Temple's inequality for a linear rotor in an axial field

(a) A linear rotor has H = L² + V with V = −4 cos θ + 10 cos²θ, in units of its rotational constant. E₀ is its lowest energy with L_z = 2. Enclose E₀ from the mean and variance of H in simple states, with a proved bound on the next level.
(b) As in (a), with V = −6 cos θ + 10 cos²θ.
(c) As in (a), with V = −10 cos θ + 10 cos²θ.

Bounds are rounded outwards (lower ones down, upper ones up), and energy variances are rounded up. Gaps and percentages come from the rounded numbers as printed.

(a) Writing ψ = f(θ) sin²θ e^(2iϕ) turns H into −∇² + V on f, where ∇²f = f″ + 5f′ cot θ, with weight sin⁵θ, and V gains the constant 6. With c = cos θ ∈ [−1, 1] and the constant 6 included, V = 10c² − 4c + 6.

Let E₁ be the next level in this sector. Without V, level n is n(n + 5). Since
  V − 28/5 = 10c² − 4c + 2/5 = 10(c − 1/5)² ≥ 0
min–max gives E₁ ≥ 6 + 28/5 = 58/5.

If E₁ ≥ ρ, then (H − E₀)(H − ρ) ≥ 0, so a state of mean energy η < ρ and variance σ² gives Temple's bounds η − σ²/(ρ − η) ≤ E₀ ≤ η. Take ρ = 58/5.

For f = 1 + c/2, (H − 7)f = 5c³ + 8c² − 3c/2 − 1. Averaging over the normalized measure, ⟨cⁿ⁺²⟩/⟨cⁿ⟩ = (n + 1)/(n + 7) and odd moments vanish, so ⟨c²⟩ = 1/7, ⟨c⁴⟩ = 1/21 and ⟨c⁶⟩ = 5/231. Then
  ‖f‖² = ⟨c²/4 + c + 1⟩ = 1/28 + 1 = 29/28
  (f, (H − 7)f) = ⟨5c⁴/2 + 9c³ + 29c²/4 − 2c − 1⟩ = 5/42 + 29/28 − 1 = 13/84
  ‖(H − 7)f‖² = ⟨25c⁶ + 80c⁵ + 49c⁴ − 34c³ − 55c²/4 + 3c + 1⟩ = 125/231 + 7/3 − 55/28 + 1 = 1765/924
so η = 7 + (13/84)/(29/28) = 622/87 and σ² = (1765/924)/(29/28) − (13/87)² < 1.83. Thus E₀ ≥ 622/87 − 1.83/(58/5 − 622/87) > 6.738.

For f = 1 + c/3 − c²/2, (H − 7)f = −5c⁴ + 16c³/3 + 13c²/6 − 7c/3. With ⟨c⁸⟩ = 5/429 as well,
  ‖f‖² = ⟨c⁴/4 − c³/3 − 8c²/9 + 2c/3 + 1⟩ = 1/84 − 8/63 + 1 = 223/252
  (f, (H − 7)f) = ⟨5c⁶/2 − 13c⁵/3 − 155c⁴/36 + 65c³/9 + 25c²/18 − 7c/3⟩ = 25/462 − 155/756 + 25/126 = 395/8316
  ‖(H − 7)f‖² = ⟨25c⁸ − 160c⁷/3 + 61c⁶/9 + 418c⁵/9 − 727c⁴/36 − 91c³/9 + 49c²/9⟩ = 125/429 + 305/2079 − 727/756 + 7/9 = 9161/36036
so η = 7 + (395/8316)/(223/252) = 51908/7359 and σ² = (9161/36036)/(223/252) − (395/7359)² < 0.285. Thus E₀ ≥ 51908/7359 − 0.285/(58/5 − 51908/7359) > 6.990.

So 6.990 ≤ E₀ ≤ 7.054, a gap of 0.86% of the height above the bottom of the well (7.44). Numerically (uncertified) E₀ ≈ 7.0372. On the same scale the lower bounds 6.738 and 6.990 miss it by 4.0% and 0.63%, and the upper bounds 7.150 and 7.054 by 1.5% and 0.23%. Weinstein's η − σ, which is first order in σ, gives only E₀ ≥ 6.519 for the last state.

(b) With c = cos θ ∈ [−1, 1] and the constant 6 included, V = 10c² − 6c + 6.

Without V, level n is n(n + 5). Since
  V − 5 = 10c² − 6c + 1 = 9(c − 1/3)² + c² ≥ 0
min–max gives E₁ ≥ 6 + 5 = 11.

Take ρ = 11.

For f = 1 + c, (H − 7)f = 10c³ + 4c² − c − 1. Averaging over the normalized measure, ⟨cⁿ⁺²⟩/⟨cⁿ⟩ = (n + 1)/(n + 7) and odd moments vanish, so ⟨c²⟩ = 1/7, ⟨c⁴⟩ = 1/21 and ⟨c⁶⟩ = 5/231. Then
  ‖f‖² = ⟨c² + 2c + 1⟩ = 1/7 + 1 = 8/7
  (f, (H − 7)f) = ⟨10c⁴ + 14c³ + 3c² − 2c − 1⟩ = 10/21 + 3/7 − 1 = −2/21
  ‖(H − 7)f‖² = ⟨100c⁶ + 80c⁵ − 4c⁴ − 28c³ − 7c² + 2c + 1⟩ = 500/231 − 4/21 − 1 + 1 = 152/77
so η = 7 + (−2/21)/(8/7) = 83/12 and σ² = (152/77)/(8/7) − (1/12)² = 2725/1584. Thus E₀ ≥ 83/12 − (2725/1584)/(11 − 83/12) = 3501/539 > 6.495.

For f = 1 + c/2 − c²/2, (H − 7)f = −5c⁴ + 8c³ + c²/2 − 7c/2. With ⟨c⁸⟩ = 5/429 as well,
  ‖f‖² = ⟨c⁴/4 − c³/2 − 3c²/4 + c + 1⟩ = 1/84 − 3/28 + 1 = 19/21
  (f, (H − 7)f) = ⟨5c⁶/2 − 13c⁵/2 − 5c⁴/4 + 10c³ − 5c²/4 − 7c/2⟩ = 25/462 − 5/84 − 5/28 = −85/462
  ‖(H − 7)f‖² = ⟨25c⁸ − 80c⁷ + 59c⁶ + 43c⁵ − 223c⁴/4 − 7c³/2 + 49c²/4⟩ = 125/429 + 295/231 − 223/84 + 7/4 = 1993/3003
so η = 7 + (−85/462)/(19/21) = 2841/418 and σ² = (1993/3003)/(19/21) − (85/418)² < 0.693. Thus E₀ ≥ 2841/418 − 0.693/(11 − 2841/418) > 6.631.

So 6.631 ≤ E₀ ≤ 6.797, a gap of 2.2% of the height above the bottom of the well (7.66). Numerically (uncertified) E₀ ≈ 6.7571. On the same scale the lower bounds 6.495 and 6.631 miss it by 3.4% and 1.6%, and the upper bounds 6.917 and 6.797 by 2.1% and 0.52%. Weinstein's η − σ, which is first order in σ, gives only E₀ ≥ 5.964 for the last state.

(c) With c = cos θ ∈ [−1, 1] and the constant 6 included, V = 10c² − 10c + 6.

Without V, level n is n(n + 5). Since
  V − 7/2 = 10c² − 10c + 5/2 = 10(c − 1/2)² ≥ 0
min–max gives E₁ ≥ 6 + 7/2 = 19/2.

Take ρ = 19/2.

For f = 1 + c, (H − 6)f = 10c³ − 4c. Averaging over the normalized measure, ⟨cⁿ⁺²⟩/⟨cⁿ⟩ = (n + 1)/(n + 7) and odd moments vanish, so ⟨c²⟩ = 1/7, ⟨c⁴⟩ = 1/21 and ⟨c⁶⟩ = 5/231. Then
  ‖f‖² = ⟨c² + 2c + 1⟩ = 1/7 + 1 = 8/7
  (f, (H − 6)f) = ⟨10c⁴ + 10c³ − 4c² − 4c⟩ = 10/21 − 4/7 = −2/21
  ‖(H − 6)f‖² = ⟨100c⁶ − 80c⁴ + 16c²⟩ = 500/231 − 80/21 + 16/7 = 148/231
so η = 6 + (−2/21)/(8/7) = 71/12 and σ² = (148/231)/(8/7) − (1/12)² = 877/1584. Thus E₀ ≥ 71/12 − (877/1584)/(19/2 − 71/12) = 5451/946 > 5.762.

So 5.762 ≤ E₀ ≤ 5.917, a gap of 1.8% of the height above the bottom of the well (8.39). Numerically (uncertified) E₀ ≈ 5.8919. On the same scale the lower bound misses it by 1.5%, and the upper by 0.30%. Weinstein's η − σ, which is first order in σ, gives only E₀ ≥ 5.172 for this state.